Blume–Emery–Griffiths model on the flattened diamond lattice, with J₁, J₂, J₃, K₁, h and D

The infinite flattened diamond lattice has sites (0,0,0), (1,1,1), repeated with periods (0,0,4), (2,0,2) and (0,2,2), with metric R² = 7x² + 7y² + z². Each site has a spin S = 0 or ±1, and H = Σ J SᵢSⱼ + Σ K Sᵢ²Sⱼ² + Σ D Sᵢ² − Σ h Sᵢ, counting each pair once, with couplings labelled by symmetry class.

class | R² | example | pairs per site
1 | 15 | (0,0,0) to (1,1,1) | 2
2 | 16 | (0,0,0) to (0,0,4) | 1
3 | 23 | (0,0,0) to (−1,1,3) | 2

Bound the ground-state energy per site, E₀, for (J₁, J₂, J₃, K₁, h, D) = (−10, 7, 6, 10, 35, 20), (10, 2, 7, 8, 98, −3) and (8, 4, 2, −1, 40, 5).

With spatial averages M = ⟨S⟩, Q = ⟨S²⟩, C = ⟨SᵢSⱼ⟩ and X = ⟨Sᵢ²Sⱼ²⟩, the energy per site is E = 2J₁C₁ + J₂C₂ + 2J₃C₃ + 2K₁X₁ − hM + DQ. An inequality that holds in every state of a small cluster can be averaged over all the cluster's symmetry images. That makes it a linear constraint on these moments in any configuration, periodic or not. Below, a, b, c, … are the values on a cluster's sites, in order, and brackets give the classes of their pairs. Each step adds a constraint that the last optimum violates, and minimizes E again. The steps were picked from a wider search, with the final certificate known.

For (−10, 7, 6, 10, 35, 20), E = −35M + 20Q − 20C₁ + 7C₂ + 12C₃ + 20X₁. Term by term, E ≥ −74 at the moments (M, Q, C₁, C₂, C₃, X₁) = (1, 0, 1, −1, −1, 0).
On the site a (0,0,0), the integer N = a has ⟨N⟩ = M and ⟨N²⟩ = Q, so N(N−1) ≥ 0 gives L₁ = −M + Q ≥ 0. It was −1 at the last optimum; now linear programming gives E ≥ −54 at (1, 1, 1, −1, −1, 0).
On (0,0,0), (−1,1,3) [in class 3], (a+b−1)(a+b−2) ≥ 0 gives L₂ = 1 − 3M + Q + C₃ ≥ 0. It was −2; now E ≥ −39 at (0, 0, 1, −1, −1, 0).
On (0,0,0), (1,1,1) [in class 1], (b−a)(b−a−1) ≥ 0 gives L₃ = Q − C₁ ≥ 0. It was −1; now E ≥ −92/3 at (1/3, 1, 1, −1, −1, 0).
On the sites of L₂, (a+b)(a+b−1) ≥ 0 gives L₄ = −M + Q + C₃ ≥ 0. It was −1/3; now E ≥ −61/2 at (1/2, 1, 1, −1, −1/2, 0).
On (0,0,0), (0,0,4) [in class 2], (a+b−1)(a+b−2) ≥ 0 gives L₅ = 1 − 3M + Q + C₂ ≥ 0. It was −1/2; now E ≥ −27 at (1/2, 1, 1, −1/2, −1/2, 0).
On the sites of L₃, −ab + a²b² ≥ 0 in all 3² states, so L₆ = −C₁ + X₁ ≥ 0. It was −1; now E ≥ −15/2 at (1/2, 1/2, 1/2, 0, 0, 1/2).
On the tetrahedron a (1,−1,−1), b (0,0,0), c (1,1,1), d (2,0,2), add these lines, whose means follow the arrows:
  −(a + d) → −2M
  2(b² + c²) + a² + d² → 6Q
  −(ab + bc + cd) → −3C₁
  2ad → 2C₃
  −(a²b² + b²c² + c²d²) → −3X₁
Over 3⁴ states the least sum is 0, so L₇ = −2M + 6Q − 3C₁ + 2C₃ − 3X₁ ≥ 0. It was −1, but (1/2, 1/2, 1/3, 0, 0, 1/3) still reaches −15/2.
On (0,0,0), (1,1,1), (0,0,4) [ab in class 1; ac in 2; bc in 3], (a+b+2c−1)(a+b+2c−2) ≥ 0 gives L₈ = 1 − 6M + 3Q + C₁ + 2C₂ + 2C₃ ≥ 0. It was −1/6; now E ≥ −83/12 at (1/2, 1/2, 1/3, 1/12, 0, 1/3).
On the sites of L₈, (a+b+c−1)(a+b+c−2) ≥ 0 gives L₉ = 2 − 9M + 3Q + 2C₁ + 2C₂ + 2C₃ ≥ 0. It was −1/6; now E ≥ −45/7 at (3/7, 3/7, 2/7, 0, 0, 2/7).
The certificate is E + 45/7 = (3/14)L₁ + (20/7)L₄ + (325/14)L₆ + (15/14)L₇ + (4/7)L₈ + (41/14)L₉, in which no term is negative. From above, a search of periodic cells suggests S = +1 where z ≡ 0, 1, 2 mod 7; otherwise S = 0 (14-site cell). Per cell SᵢSⱼ sums to 8 over 28, 0 over 14 and 0 over 28 pairs, which matches the optimum, so E₀ = −45/7.
Relative to the ordering energy (a uniformly random configuration’s energy minus this one’s), 200/9 + 45/7 = 1805/63, the gap went 236%, 166%, 114%, 85%, 84%, 72%, 3.7%, 3.7%, 1.7%, 0, and dropping one constraint reopens it to 0.25% (L₁), 2.4% (L₄), 72% (L₆), 3.7% (L₇), 2.0% (L₈) or 1.7% (L₉). For general couplings the multipliers are (24J₁ − 7J₂ − 28J₃ + 24K₁ − 4h + 18D)/14 on L₁, (6J₁ − 7J₂ + 14J₃ + 6K₁ − h + D)/7 on L₄, (10K₁ + 3h − 18J₁ − 3D)/14 on L₆, (h − 6J₁ − 6K₁ − D)/14 on L₇, (4J₁ + 7J₂ + 4K₁ − 3h + 3D)/7 on L₈ and (6h − 8J₁ − 7J₂ − 8K₁ − 6D)/14 on L₉. Varying D alone, the proof holds for 119/6 ≤ D ≤ 161/6.

For (10, 2, 7, 8, 98, −3), E = −98M − 3Q + 20C₁ + 2C₂ + 14C₃ + 16X₁. With L₁ to L₉, E ≥ −85 at (1, 1, 0, 1, 1, 0).
On the sites of L₃, (a+b−1)(a+b−2) ≥ 0 gives L₁₀ = 1 − 3M + Q + C₁ ≥ 0. It was −1; now E ≥ −135/2 at (1/2, 1, −1/2, 3/4, −1/2, 0).
On the sites of L₃, −a² − b² + a²b² ≥ −1 in all 3² states, so L₁₁ = 1 − 2Q + X₁ ≥ 0. It was −1; now E ≥ −103/2 at (1/2, 1, −1/2, 3/4, −1/2, 1).
On the sites of L₂, −a − b + ab ≥ −1 in all 3² states, so L₁₂ = 1 − 2M + C₃ ≥ 0. It was −1/2; now E ≥ −50 at (2/3, 2/3, 1/3, 1/3, 1/3, 1/3).
On a (0,0,0), b (1,1,1), c (2,0,2), d (0,0,4), e (1,1,5), add:
  −3a − 5c − 8(b + d + e) → −32M
  a² + c² → 2Q
  2de + ab + bc → 4C₁
  4be + 2ad → 6C₂
  4(bd + ce) → 8C₃
  2d²e² + a²b² + b²c² → 4X₁
  2cd − 2ac → 0, in a further class 4, with R² = 32
Over 3⁵ states the least sum is −12, so L₁₃ = 6 − 16M + Q + 2C₁ + 3C₂ + 4C₃ + 2X₁ ≥ 0. It was −1/3; now E ≥ −349/7 at (5/7, 5/7, 3/7, 3/7, 3/7, 3/7).
The certificate is E + 349/7 = (5/7)L₅ + (7/3)L₆ + (451/21)L₁₀ + (269/21)L₁₁ + (86/7)L₁₂ + (3/7)L₁₃. Take S = 0 where z ≡ 0, 2 mod 7; otherwise S = +1 (14-site cell). Per cell SᵢSⱼ sums to 12 over 28, 6 over 14 and 12 over 28 pairs, which matches the optimum, so E₀ = −349/7.
Relative to the ordering energy, 46/9 + 349/7 = 3463/63, the gap went 64%, 32%, 3.0%, 0.26%, 0, and dropping one constraint reopens it to 0.87% (L₅), 35% (L₁₀), 22% (L₁₁), 3.0% (L₁₂) or 0.26% (L₁₃). Dropping just L₆ costs nothing. The simpler choice of S = 0 where x + y − z ≡ 1 mod 8; otherwise S = +1 (4-site cell) has moments (3/4, 3/4, 1/2, 1/2, 1/2, 1/2), so the certificate's nonzero term is L₁₃ = 1/4, and it lies (3/7)·(1/4) = 3/28 above the lower bound.

For (8, 4, 2, −1, 40, 5), E = −40M + 5Q + 16C₁ + 4C₂ + 4C₃ − 2X₁. With L₁ to L₁₃, E ≥ −79/3 at (1/3, 1, −1, −1, 1, 1).
On the sites of L₃, (a+b)(a+b−1) ≥ 0 gives L₁₄ = −M + Q + C₁ ≥ 0. It was −1/3; now E ≥ −24 at (1/2, 1, −1/2, −1/2, 3/4, 1).
On the sites of L₃, −a − b + a² + b² + ab − a²b² ≥ 0 in all 3² states, so L₁₅ = −2M + 2Q + C₁ − X₁ ≥ 0. It was −1/2; now E ≥ −19 at (0, 1, −1, −1, −1/2, 1).
On a cluster of 5 sites, optimized weights (not listed), checked on all 3⁵ states, give L₁₆ = 2 − 16M + 10Q + 5C₁ + 4C₂ + 6C₃ − 3X₁ ≥ 0. It was −3; now E ≥ −55/3 at (1/3, 1, −1/3, −1, 1/3, 1).
On the sites of L₅, −a − b + ab ≥ −1 in all 3² states, so L₁₇ = 1 − 2M + C₂ ≥ 0. It was −2/3; now E ≥ −123/7 at (3/7, 1, −1/7, −1/7, −1/7, 1).
The certificate is E + 123/7 = (90/7)L₁₁ + (4/7)L₁₂ + (92/7)L₁₅ + (4/7)L₁₆ + (12/7)L₁₇ + (9/7)(1 − Q). Take S = −1 where z ≡ 0, 2 mod 7; otherwise S = +1 (14-site cell). Per cell SᵢSⱼ sums to −4 over 28, −2 over 14 and −4 over 28 pairs, which matches the optimum, so E₀ = −123/7.
Relative to the ordering energy, 22/9 + 123/7 = 1261/63, the gap went 44%, 32%, 7.1%, 3.8%, 0, and dropping one constraint reopens it to 27% (L₁₁), 0.78% (L₁₂), 32% (L₁₅), 7.1% (L₁₆) or 3.8% (L₁₇). As C₃ = −1/7 − (2/7)L₁₁ + (1/7)L₁₂ − (5/7)L₁₅ + (1/7)L₁₆ − (4/7)L₁₇ + (4/7)(1 − Q), any configuration within ε of E₀ has −1/7 − (1/3)ε ≤ C₃ ≤ −1/7 + (4/9)ε.

The searches whose results were kept took 0.6 s.